Landau levels with both Rashba and Dresselhaus coupling

An electron in the continuum plane has H = ½π² + 0.2(σ_xπ_y − σ_yπ_x) + ½(σ_xπ_x − σ_yπ_y) − 0.2σ_z, with π = p + (−y, x) for a field B = 2, Pauli matrices σ and ħ = m = e = 1. With n the Landau index, the parity (−1)ⁿσ_z is conserved. Enclose E, the third Landau level of parity −1.

Bounds, including intermediate ones, are rounded outwards (lower ones down, upper ones up). Relative gaps and percentages come from the printed numbers.

The state (n, σ_z) has energy 2(n + ½) − 0.2σ_z. The Rashba term joins (n, ↑) to (n + 1, ↓), with the squared element 2·2·0.2²(n + 1) = 0.16(n + 1). The Dresselhaus term joins (n, ↓) to (n + 1, ↑), with (n + 1). The sector is a chain with energies aᵢ and bonds bᵢ from i to i + 1:
i | n, spin | aᵢ | bᵢ²
0 | 0, ↓ | 1.2 | 1
1 | 1, ↑ | 2.8 | 0.32
2 | 2, ↓ | 5.2 | 3
3 | 3, ↑ | 6.8 | 0.64
4 | 4, ↓ | 9.2 | 5
5 | 5, ↑ | 10.8 | 0.96
6 | 6, ↓ | 13.2 | 7
7 | 7, ↑ | 14.8 | 1.28
8 | 8, ↓ | 17.2 | 9
9 | 9, ↑ | 18.8 | 1.6

Cutting the chain gives upper bounds. For lower bounds, Cauchy–Schwarz trades each bond b of the tail for shifts −w and −b²/w of its two sites. If the tail then stays above ε, there are at most as many levels below ε as negative pivots dᵢ = aᵢ − ε − bᵢ²/dᵢ₊₁.

Keep 4 sites, with w alternating between 0.16 and 0.79 from b₃ on. Site 4 becomes 9.2 − 0.79 − 0.64/0.16 ≥ 4.410, and site 5 becomes 10.8 − 0.16 − 5/0.79 ≥ 4.310. Every two sites these rise by 2.0 and 1.5. At ε = 4.238:
  d₃ = 2.562 − 0.16 ≈ 2.402
  d₂ = 0.962 − 3/2.402 ≈ −0.28696
  d₁ = −1.438 + 0.32/0.28696 ≈ −0.32286
  d₀ = −3.038 + 1/0.32286 ≈ 0.059
With two negative pivots, E ≥ 4.238. The plain cut at ε = 4.284 has
  d₃ = 2.516
  d₂ = 0.916 − 3/2.516 ≈ −0.276369
  d₁ = −1.484 + 0.32/0.276369 ≈ −0.32613
  d₀ = −3.084 + 1/0.32613 ≈ −0.018
With three negative pivots, E ≤ 4.284.

Keep 8 sites, with w alternating between 0.11 and 0.63 from b₇ on. Site 8 becomes 17.2 − 0.63 − 1.28/0.11 ≥ 4.93363636, and site 9 becomes 18.8 − 0.11 − 9/0.63 ≥ 4.40428571. Every two sites these rise by 1.1 and 0.83. At ε = 4.24091512:
  d₇ = 10.55908488 − 0.11 ≈ 10.449085
  d₆ = 8.95908488 − 7/10.449085 ≈ 8.2891698
  d₅ = 6.55908488 − 0.96/8.2891698 ≈ 6.44327111
  d₄ = 4.95908488 − 5/6.44327111 ≈ 4.183081525
  d₃ = 2.55908488 − 0.64/4.183081525 ≈ 2.4060876228
  d₂ = 0.95908488 − 3/2.4060876228 ≈ −0.2877525051
  d₁ = −1.44091512 + 0.32/0.2877525051 ≈ −0.328848346
  d₀ = −3.04091512 + 1/0.328848346 ≈ 0.00000028
With two negative pivots, E ≥ 4.24091512. The plain cut at ε = 4.24091525 has
  d₇ = 10.55908475
  d₆ = 8.95908475 − 7/10.5591 ≈ 8.29615
  d₅ = 6.55908475 − 0.96/8.29615 ≈ 6.4433684
  d₄ = 4.95908475 − 5/6.4433684 ≈ 4.18309311
  d₃ = 2.55908475 − 0.64/4.18309311 ≈ 2.406087917
  d₂ = 0.95908475 − 3/2.406087917 ≈ −0.287752483
  d₁ = −1.44091525 + 0.32/0.287752483 ≈ −0.32884839
  d₀ = −3.04091525 + 1/0.32884839 ≈ −0.00000026
With three negative pivots, E ≤ 4.24091525.

In exact arithmetic, with gaps relative to the cyclotron energy 2:
sites | first w | lower | upper | relative gap | seconds
3 | 1.3 | 4.1 | 5.4 | 0.65 | 0.03
4 | 0.16 | 4.238 | 4.284 | 0.023 | 0.04
5 | 0.78 | 4.2408 | 4.2478 | 0.0035 | 0.03
6 | 0.12 | 4.24090 | 4.24106 | 8.0e-5 | 0.03
8 | 0.11 | 4.24091512 | 4.24091525 | 6.5e-8 | 0.03

The eigenstate's weights on sites 0 to 7 are about 0.01532, 0.14169, 0.54758, 0.28376, 0.01038, 0.00125, 1.7e-5 and 1.1e-6 (uncertified). They give ⟨σ_z⟩ ≈ −0.147. Second-order perturbation theory from site 2 gives 5.2 + 0.32/2.4 − 3/1.6 ≈ 3.458, which is below the best lower bound by 39% of 2.

The first three levels of each parity:
parity | level | lower | upper
+1 | 1 | 0.71922 | 0.71923
+1 | 2 | 2.41687 | 2.41688
+1 | 3 | 5.21888 | 5.21889
−1 | 1 | 0.70396 | 0.70397
−1 | 2 | 3.08219 | 3.08220
−1 | 3 | 4.24091 | 4.24092
The ground level has parity −1, and the first gap lies between 0.01525 and 0.01527, against 0.4 without spin–orbit coupling.